The magnetization curve of a spin-½ Heisenberg strip with four sites, one triangle and two pendant spins per cell

Each cell n ∈ ℤ has spins aₙ, bₙ, cₙ and dₙ of length ½ (ħ = 1), and

H = H₀ − h Sᶻ_total, with H₀ = Σₙ [aₙ·bₙ + aₙ·cₙ + cₙ·aₙ₊₁ + 0.5 aₙ·aₙ₊₁ + cₙ·dₙ].

Bound M, the ground state's Sᶻ per cell, for h ≥ 0.

Bounds on energies, M and h are rounded outwards (lower ones down, upper ones up). Widths come from the printed bounds.

Let e(h) be the ground-state energy per cell. At h = 0.5, the translates of

K = 0.22 a₁·b₁ + 0.78 a₂·b₂ + 0.72 a₁·c₁ + 0.28 a₂·c₂ + c₁·a₂ + 0.5 a₁·a₂ + c₁·d₁ − 0.16 aᶻ₁ − 0.34 aᶻ₂ − 0.18 bᶻ₁ − 0.32 bᶻ₂ − 0.52 cᶻ₁ + 0.02 cᶻ₂ − 0.5 dᶻ₁

add up to H. The lowest sectors of K begin at −1.742 for total Sᶻ = −½ (35 states), −1.745 for ½ (35), −1.750 for 3/2 (21) and −1.412 for 5/2 (7). So e(0.5) ≥ −1.750.

Below, L ≤ e comes in the same way from clusters of up to ten spins, with the best added operator that cancels between translates. These are separate certificates, which are not printed, and L(0.5) = −1.70511 improves on the bound from K. A matrix-product state with ⟨H₀⟩ ≤ ε and magnetization m (both rounded safely) gives e ≤ U = ε − hm, rounded up. Reversing all spins shows that M ≥ 0 for h > 0. A ground state at h is a trial state at h′, so (h′ − h)M ≤ U(h) − L(h′), and the best h′ on each side gives the last column. A cluster certificate proves M = 2 for h > 2.619.

h | ε | m | U | L | proved M
0 | −1.70493 | 0 | −1.70493 | −1.70506 | within ±0.00036
0.25 | −1.70493 | 0 | −1.70493 | −1.70506 | 0 to 0.00072
0.5 | −1.70493 | 0 | −1.70493 | −1.70511 | 0 to 0.49
0.75 | −1.2693 | 0.7188 | −1.8084 | −1.825 | 0.41 to 0.94
1 | −1.0211 | 0.9999 | −2.021 | −2.043 | 0.78 to 1.12
1.25 | −0.9463 | 1.0611 | −2.2726 | −2.299 | 0.91 to 1.25
1.5 | −0.7816 | 1.1818 | −2.5543 | −2.591 | 1.02 to 1.33
1.75 | −0.6211 | 1.2806 | −2.8621 | −2.894 | 1.12 to 1.43
2 | −0.4248 | 1.385 | −3.1948 | −3.218 | 1.20 to 1.49
2.25 | −0.184 | 1.5 | −3.559 | −3.573 | 1.36 to 1.52
2.5 | −0.184 | 1.5 | −3.934 | −3.9376 | 1.44 to 1.77
2.75 | 1.125 | 2 | −4.375 | −4.375 | 2

The trial energy −1.70493 exceeds L(0.5) by at most 0.00018, so M ≤ 0.00018/(0.5 − h) below 0.5. For 0 < h ≤ 0.375, this keeps M within 0 to 0.0015. The trial state at h = 0 has, averaged over n, ⟨aₙ·bₙ⟩ = −0.658, ⟨aₙ·cₙ⟩ = −0.190, ⟨cₙ·aₙ₊₁⟩ = −0.190, ⟨aₙ·aₙ₊₁⟩ = −0.017 and ⟨cₙ·dₙ⟩ = −0.659.

The trial states stay at m ≈ 3/2 (3/4 of saturation) from h = 2.25 to 2.5, but with U − L up to 0.014 there, M is held only loosely. The trial state at h = 2.25 has, averaged over n, ⟨aᶻₙ⟩ = 0.184, ⟨bᶻₙ⟩ = 0.482, ⟨cᶻₙ⟩ = 0.342, ⟨dᶻₙ⟩ = 0.491, ⟨aₙ·bₙ⟩ = 0.009, ⟨aₙ·cₙ⟩ = −0.145, ⟨cₙ·aₙ₊₁⟩ = −0.145, ⟨aₙ·aₙ₊₁⟩ = −0.066 and ⟨cₙ·dₙ⟩ = 0.129.

At h = 0.25, the rows 0 and 0.5 give (−1.70506 + 1.70493)/0.25 ≤ M ≤ (−1.70493 + 1.70511)/0.25. That interval depends on the cluster (a run of sites in the order a₁, b₁, c₁, d₁, a₂, …) as follows. The row a₁…c₂ beats the −1.750 of K on the same cluster, because K has only simple weights and no other added operator.

best of up to three clusters of each length, by the sum of both L | L(0) | L(0.5) | M(0.25) | width, as a part of saturation | time
a₁…a₂ | −1.81 | −1.902 | 0 to 0.79 | 40% | 0.05 s
a₁…b₂ | −1.773 | −1.779 | 0 to 0.30 | 15% | 0.07 s
a₁…c₂ | −1.72 | −1.727 | 0 to 0.089 | 4.5% | 0.1 s
a₁…d₂ | −1.7097 | −1.7122 | 0 to 0.030 | 1.5% | 0.3 s
a₁…a₃ | −1.70515 | −1.70525 | 0 to 0.0013 | 0.065% | 1 s
first table (up to 10 spins) | −1.70506 | −1.70511 | 0 to 0.00072 | 0.036% | 5 s

The rounded table can't prove an exactly flat plateau, but it limits how wide one can be. A state of magnetization M has ⟨H₀⟩ ≥ L + hM for every row of the first table. To be a ground state it must lie at or below every trial energy, which is possible only between the fields listed here for chosen values of M, and in any case not beyond the saturation bound 2.619.

M | ⟨H₀⟩ ≥ | lowest h | highest h
0 | −1.70506 | 0 | (−1.2693 + 1.70506)/0.7188 ≤ 0.61
1 | −1.043 | (−1.043 + 1.2693)/(1 − 0.7188) ≥ 0.80 | (−0.7816 + 1.043)/(1.1818 − 1) ≤ 1.44
3/2 | −0.1876 | (−0.1876 + 0.4248)/(1.5 − 1.385) ≥ 2.06 | (1.125 + 0.1876)/(2 − 1.5) ≤ 2.63